Weighted clusters for the spin-1/2 XXZ model on the line graph of the dice lattice, J = (−1, −1, −1, −1), Δ = −1.5

Spins 1/2 sit on the infinite line graph of the dice lattice (a site on each of its bonds, with two sites joined if those bonds meet). Its 2D cell has six sites (A1 to A6), and A4(−1,1) is A4 shifted by (−1,1) cells. Each cell's 21 bonds form four symmetry classes:
class 1, J₁ = −1: A1–A4(−1,1), A1–A5(0,1), A2–A3(−1,1), A2–A6(−1,0), A3–A6(0,−1), A4–A5(1,0) (making triangles)
class 2, J₂ = −1: A1–A2, A1–A6, A2–A5, A3–A4, A3–A5, A4–A6 (making hexagons)
class 3, J₃ = −1: A1–A4, A1–A5, A2–A3, A2–A6, A3–A6, A4–A5 (making triangles)
class 4, J₄ = −1: A1–A3, A2–A4, A5–A6 (making dimers)
H = Σ J (SˣᵢSˣⱼ + SʸᵢSʸⱼ + Δ SᶻᵢSᶻⱼ) counts each bond once, with Δ = −1.5 and ħ = 1. Bound the ground-state energy per site, e.

Bounds are rounded outwards (lower ones down, upper ones up), and a tiny safety margin can shift even round values. Gaps and percentages come from the printed numbers.

Let t₁, t₂, t₃, t₄ be the means of ⟨SˣSˣ + SʸSʸ⟩ over each class and z₁, z₂, z₃, z₄ those of ⟨SᶻSᶻ⟩ over each class. Then e = −t₁ − t₂ − t₃ − 0.5 t₄ + 1.5 z₁ + 1.5 z₂ + 1.5 z₃ + 0.75 z₄. One bond splits by its total Sᶻ, with levels −0.875, 0.125, 0.375. Term by term, e ≥ −(7/2) × 0.875 = −3.0625.

Any state bounds e from above. These repeat a unit along the given cell vectors, perhaps with commuting or disjoint gates on top, so that interval arithmetic can evaluate them on the infinite lattice.
optimized unit | repeated by | e ≤
six unentangled spins | (1,0) (0,1) | −0.875 + 10⁻⁶
six spins with 21 commuting gates exp(−iθSᶻSᶻ), one a bond, in local axes | (1,0) (0,1) | −1.0721
two 12-site clusters | (2,−2) (1,1) | −1.0420
two 12-site clusters joined by eight 3-site gates | (2,−2) (1,1) | −1.0867

For Anderson's cluster bound, spread one cell's total couplings, −6 for t₁, −6 for t₂, −6 for t₃, −3 for t₄, 9 for z₁, 9 for z₂, 9 for z₃ and 4.5 for z₄, over the matching terms in a cluster, to make an operator W. Averaged over its symmetry copies, ⟨W⟩ = 6e in the ground state, so e ≥ λ/6 for its lowest eigenvalue λ. The weights can be tuned, and other terms added with weights that cancel over equivalent places, since neither changes that average. These are six of 50 clusters tried with tuned weights, each the best trade-off of bound and simplicity in its size range, except V, picked as a weaker contrast:
I, A1 with five of its seven neighbours: A1, A3, A2, A6, A5(0,1), A4(−1,1)
II, A1 with its seven neighbours: A1, A3, A2, A6, A4, A5, A5(0,1), A4(−1,1)
III, a tetrahedron with two of its ten neighbours and four further sites: A1, A3, A5, A6, A2, A4, A5(1,0), A6(−1,0), A1(1,−1), A3(−1,1)
IV, a class-3 triangle with its nine neighbours: A1, A4, A5, A2, A3, A6, A1(0,−1), A4(−1,0), A5(1,0), A5(0,1), A1(1,−1), A4(−1,1)
V, a class-1 triangle with nine of its 15 neighbours: A1, A5(0,1), A4(−1,1), A3, A6(0,1), A2(−1,1), A2, A6, A2(0,1), A3(0,1), A3(−1,1), A6(−1,1)
VI, a square with its ten neighbours: A1, A6, A3(0,1), A5(0,1), A2(1,0), A4(−1,1), A2, A4, A2(0,1), A4(0,1), A3, A5, A1(0,1), A6(0,1)

The table has certified lower bounds on e, with the number of free weights in brackets. The gap is from a row's best bound to the best trial state's energy, relative to that energy's magnitude, 1.0867.
cluster | sites | bonds by class | equal weights | tuned weights | added pair terms | added four-site terms | gap | seconds
I | 6 | 3+2+3+1 | −1.4939 | −1.3538 (4) | none free | none free | 25% | 0.2
II | 8 | 3+6+6+3 | −1.3229 | −1.1876 (14) | none free | −1.1876 (74) | 9.3% | 0.5
III | 10 | 6+6+6+3 | −1.2955 | −1.1628 (8) | none free | not run | 7.0% | 0.8
IV | 12 | 9+6+6+3 | −1.2808 | −1.1476 (4) | none free | not run | 5.6% | 0.8
V | 12 | 6+6+9+3 | −1.3129 | −1.2946 (4) | none free | not run | 19% | 0.6
VI | 14 | 6+12+12+6 | −1.2174 | −1.1373 (14) | −1.1277 (24) | not run | 3.8% | 13
On VI, tuned weights close 61% of the gap from −1.2174 and added pair terms 7.3%. The 10 sites of III beat the 12 of V by 0.1318.

Number the sites of IV from 1 to 12. Each row's terms share its weight evenly.
for | terms | equal weight | mean in a ground state of that W | tuned weight
t₁ | 1–10, 1–12, 2–9, 2–11, 3–7, 3–8 | −4 | 0.153 | −7.5
t₁ | 7–8, 9–11, 10–12 | −2 | 0.471 | 1.5
t₂ | 1–4, 1–6, 2–5, 2–6, 3–4, 3–5 | −6 | 0.292 | −6
t₃ | 1–2, 1–3, 2–3 | −3 | 0.285 | −8.9
t₃ | 4–5, 4–6, 5–6 | −3 | 0.299 | 2.9
t₄ | 1–5, 2–4, 3–6 | −3 | 0.292 | −3
z₁ | 1–10, 1–12, 2–9, 2–11, 3–7, 3–8 | 6 | −0.011 | 7
z₁ | 7–8, 9–11, 10–12 | 3 | −0.221 | 2
z₂ | 1–4, 1–6, 2–5, 2–6, 3–4, 3–5 | 9 | −0.045 | 9
z₃ | 1–2, 1–3, 2–3 | 4.5 | −0.042 | 2.9
z₃ | 4–5, 4–6, 5–6 | 4.5 | −0.049 | 6.1
z₄ | 1–5, 2–4, 3–6 | 4.5 | −0.045 | 4.5
Equal weights let t₁ be 0.153 on 1–10 but 0.471 on the equivalent 7–8. Tuning gives these two terms the weights −1.3 and 0.50, and both means become 0.266 in a mixture of the tuned W's lowest states. For total Sᶻ = 0, 1, 2, 3, 4, W's lowest levels are −6.8859, −6.8058, −6.5468, −6.0175, −4.4266, and no other sector goes below the least of them. With these rounded weights, interval Cholesky factorization proves W ≥ −6.8859, so e ≥ −1.1477. The table's −1.1476 comes from a separate certificate, with the weights tuned to seven decimals.

The best lower bound is the table's entry for VI with added pair terms, whose certificate isn't printed. So −1.1277 ≤ e ≤ −1.0867, which is 0.2117 to 0.2527 below the unentangled state's −0.875.
uncertified mean | optimum of cluster VI | best trial state | difference × coefficient in e
t₁ | 0.2504 | 0.2340 | 0.0164
t₂ | 0.2713 | 0.2683 | 0.0030
t₃ | 0.2708 | 0.2667 | 0.0041
t₄ | 0.2713 | 0.2667 | 0.0023
z₁ | −0.0434 | −0.0392 | 0.0063
z₂ | −0.0362 | −0.0340 | 0.0033
z₃ | −0.0355 | −0.0331 | 0.0036
z₄ | −0.0357 | −0.0331 | 0.0020
The last column adds up to 0.0410, which is cluster VI's gap.

Retuning cluster IV, without added terms, at other values of Δ gives these bounds, beside some of its uncertified means:
Δ | e ≥ | z₁ | z₂ | z₃ | z₄
−3 | −1.3654 | −0.06 | −0.04 | −0.05 | −0.04
−2.5 | −1.2893 | −0.05 | −0.04 | −0.04 | −0.04
−2 | −1.2166 | −0.05 | −0.03 | −0.04 | −0.03
−1 | −1.0828 | −0.04 | −0.03 | −0.03 | −0.03
−0.5 | −1.0226 | −0.04 | −0.03 | −0.03 | −0.03
0.5 | −0.9182 | −0.03 | −0.03 | −0.03 | −0.03
Used as a trial state at another Δ, the original ground state has energy e + (−z₁ − z₂ − z₃ − 0.5 z₄)(Δ + 1.5), which can't be below that row's bound. Since e ≤ −1.0867, Δ = 0.5 gives z₁ + z₂ + z₃ + 0.5 z₄ ≤ (−0.9182 + 1.0867)/(−2) ≤ −0.084 and Δ = −3 gives z₁ + z₂ + z₃ + 0.5 z₄ ≥ (−1.3654 + 1.0867)/1.5 ≥ −0.186.